Electrons at fillings 1/7, 1/4 and 2/5 of graphene's N = 1 Landau level, with bare Coulomb repulsion

Spin-polarized electrons on the infinite plane are confined to graphene's N = 1 Landau level, with ν particles per flux quantum. Lengths are in magnetic lengths ℓ, and energies in e²/ℓ. The pair potential is v(r) = 1/r, with transform v̂(k) = 2π/k. The level's form factor is F = 1 − (1/4)x, with x = k². We bound ε, the least interaction energy per particle less the uniform mean field, in this projected model.

Bounds are rounded outwards: lower ones and their terms down, and upper ones (the trial states' energies) up. Gaps and percentages come from the printed numbers.

The guiding centres Rⱼ have a structure factor s = ⟨|Σⱼ exp(ik·Rⱼ)|²⟩/N ≥ 0, averaged over angles and without the mean density's peak. Write x = k² and [f] = ∫s f exp(−x/2) dx. A particle has on average aₘ = 2ν − 2(−1)ᵐ + [Lₘ] ≥ 0 partners of relative angular momentum m, with Laguerre's Lₘ(x). The statistics make aₘ = 0 for even m. With U = (1 − (1/4)x)²/(2√x), ε = ε₀ + [U]/2, where ε₀ = −½∫U exp(−x/2) dx = −0.43083, rounded down. Since s ≥ 0, any W ≤ U has [W] ≤ [U]. A certificate is a W whose moment the constraints bound from below. Interval arithmetic proves each inequality for all x > 0.

Those are the pair constraints. For three-fermion operators O, ⟨O†O + OO†⟩ ≥ 0 gives matrix conditions on the same unknowns. T2 is for a pair with odd m and a hole with angular momentum j about it, up to some m + j. Its diagonal is aₘ/4 + [ψ] ≥ 1, where ψ = 2(i!/(i + l)!) xˡ Lᵢ⁽ˡ⁾(x)² exp(−x/2), i = min(m, j) and l = |m − j|. T1 is for three particles, up to some total angular momentum, and starts with 3a₁ + a₃ ≥ 16 − 16/(3ν).

ν = 1/7.
W = 0.3569L₀ + 0.1824L₁ + 0.0927L₂ + 0.035L₃ + 0.0132L₄ + 0.0045L₅ = 0.6847 − 0.5481x + 0.3219x²/2 − 0.1328x³/6 + 0.0357x⁴/24 − 0.0045x⁵/120 ≤ U

x | 0.5 | 1.3 | 2 | 5.1 | 7 | 13.1
U | 0.5414 | 0.1998 | 0.0884 | 0.0167 | 0.1063 | 0.7150
W | 0.4482 | 0.1997 | 0.0778 | 0.0166 | 0.0840 | 0.7070

So [W] = 0.4818 − 1.3694ν + 0.1824a₁ + 0.035a₃ + 0.0045a₅, and ε ≥ −0.43083 + 0.14308 = −0.28775.

ν = 1/4. Use T2 for m = 1 and j = 2, with ψ = x(2 − x)² exp(−x/2).
W = 0.245L₀ + 0.115475L₁ + 0.0399L₂ + 0.0039L₃ + 0.0207ψ = 0.404275 − 0.206975x + 0.0516x²/2 − 0.0039x³/6 + 0.0207ψ ≤ U

x | 0.5 | 1 | 2 | 4 | 7.2 | 11.4 | 15
U | 0.5414 | 0.2812 | 0.0884 | 0 | 0.1193 | 0.5068 | 0.9763
W | 0.3253 | 0.2350 | 0.0883 | −0.0076 | 0.1190 | 0.5045 | 0.9399

So [W] = 0.35175 − 0.80855ν + 0.1103a₁ + 0.0039a₃ + 0.0207(a₁/4 + [ψ] − 1), and ε ≥ −0.43083 + 0.07480 = −0.35603.

ν = 2/5.
W = 0.2221L₀ + 0.0956L₁ + 0.0422L₂ + 0.0079L₃ − 0.0001L₄ = 0.3677 − 0.2033x + 0.0653x²/2 − 0.0075x³/6 − 0.0001x⁴/24 ≤ U

x | 0.5 | 1 | 2 | 2.8 | 4 | 7.2 | 10 | 15
U | 0.5414 | 0.2812 | 0.0884 | 0.0269 | 0 | 0.1193 | 0.3558 | 0.9763
W | 0.2741 | 0.1958 | 0.0816 | 0.0267 | −0.0042 | 0.1188 | 0.3080 | 0.2348

So [W] ≥ 0.0483 + 0.0719a₁ + 0.0079(3a₁ + a₃ − 8/3), and ε ≥ −0.4309 + 0.0241 = −0.4068.

Upper bounds come from Hartree–Fock states. Uniform occupation gives νε₀, and each density wave adds its direct energy less its exchange.

State | ν = 1/7 | ν = 1/4 | ν = 2/5
uniform occupation | −0.0615 | −0.1077 | −0.172
stripes | −0.2291 (period 5.7) | −0.2854 (period 4.6) | −0.331 (period 4.2)
triangular Wigner crystal | −0.2704 | −0.3263 | −0.354
triangular crystal of 2-particle bubbles | −0.1494 | −0.2513 | −0.327
triangular crystal of 3-particle bubbles | – | −0.1796 | −0.292

Optimized lower bounds follow, first from the pair constraints up to a given m, and last with one group of them left out.

Constraints | ν = 1/7 | ν = 1/4 | ν = 2/5 | Time
s ≥ 0 alone | −0.4309 | −0.4309 | −0.431 | –
m ≤ 1 | −0.3822 | −0.4054 | −0.427 | 0.04 s
m ≤ 3 | −0.3042 | −0.3572 | −0.413 | 0.07 s
m ≤ 5 | −0.2877 | −0.3533 | −0.410 | 0.05 s
m ≤ 7 | −0.2821 | −0.3533 | −0.410 | 0.06 s
m ≤ 11 | −0.2800 | −0.3529 | −0.409 | 0.09 s
m ≤ 15 | −0.2800 | −0.3525 | −0.409 | 0.09 s
m ≤ 19 | −0.2799 | −0.3525 | −0.409 | 0.1 s
pairs and T1 to 15 | −0.2799 | −0.3525 | −0.405 | 0.2 s
pairs and T2 to 4 | −0.2799 | −0.3525 | −0.409 | 0.1 s
pairs and T2 to 10 | −0.2799 | −0.3510 | −0.397 | 0.3 s
pairs and T1 to 15 and T2 to 16 | −0.2797 | −0.3476 | −0.395 | 1.2 s
m ≤ 19 without the statistics' zeros | −0.2800 | −0.3529 | −0.413 | –
m ≤ 19 without aₘ ≥ 0 | −0.4233 | −0.4242 | −0.426 | –

With gaps relative to the best trial state's gain over uniform occupation:
At ν = 1/7, −0.2797 ≤ ε ≤ −0.2704 (4.5%); T1 and T2 close 2.1% of the gap that pairs leave.
At ν = 1/4, −0.3476 ≤ ε ≤ −0.3263 (9.7%); T1 and T2 close 19% of the gap that pairs leave.
At ν = 2/5, −0.395 ≤ ε ≤ −0.354 (23%); T1 and T2 close 25% of the gap that pairs leave.

The first amplitudes at the relaxations' optima are uncertified, and 0 means under 0.0005.

m | 1 | 3 | 5 | 7
pseudopotential Vₘ | 0.492 | 0.293 | 0.225 | 0.189
ν = 1/7: aₘ with pair constraints | 0 | 0 | 0 | 0
with T1 and T2 | 0 | 0 | 0 | 0
in the best trial state | 0 | 0.01 | 0.10 | 0.39
ν = 1/4: aₘ with pair constraints | 0 | 0 | 0.60 | 5.27
with T1 and T2 | 0 | 0 | 2.33 | 0.98
in the best trial state | 0.06 | 0.54 | 1.42 | 1.78
ν = 2/5: aₘ with pair constraints | 0 | 2.04 | 4.32 | 0.12
with T1 and T2 | 0.06 | 2.93 | 1.83 | 0.80
in the best trial state | 0.58 | 2.01 | 2.11 | 1.28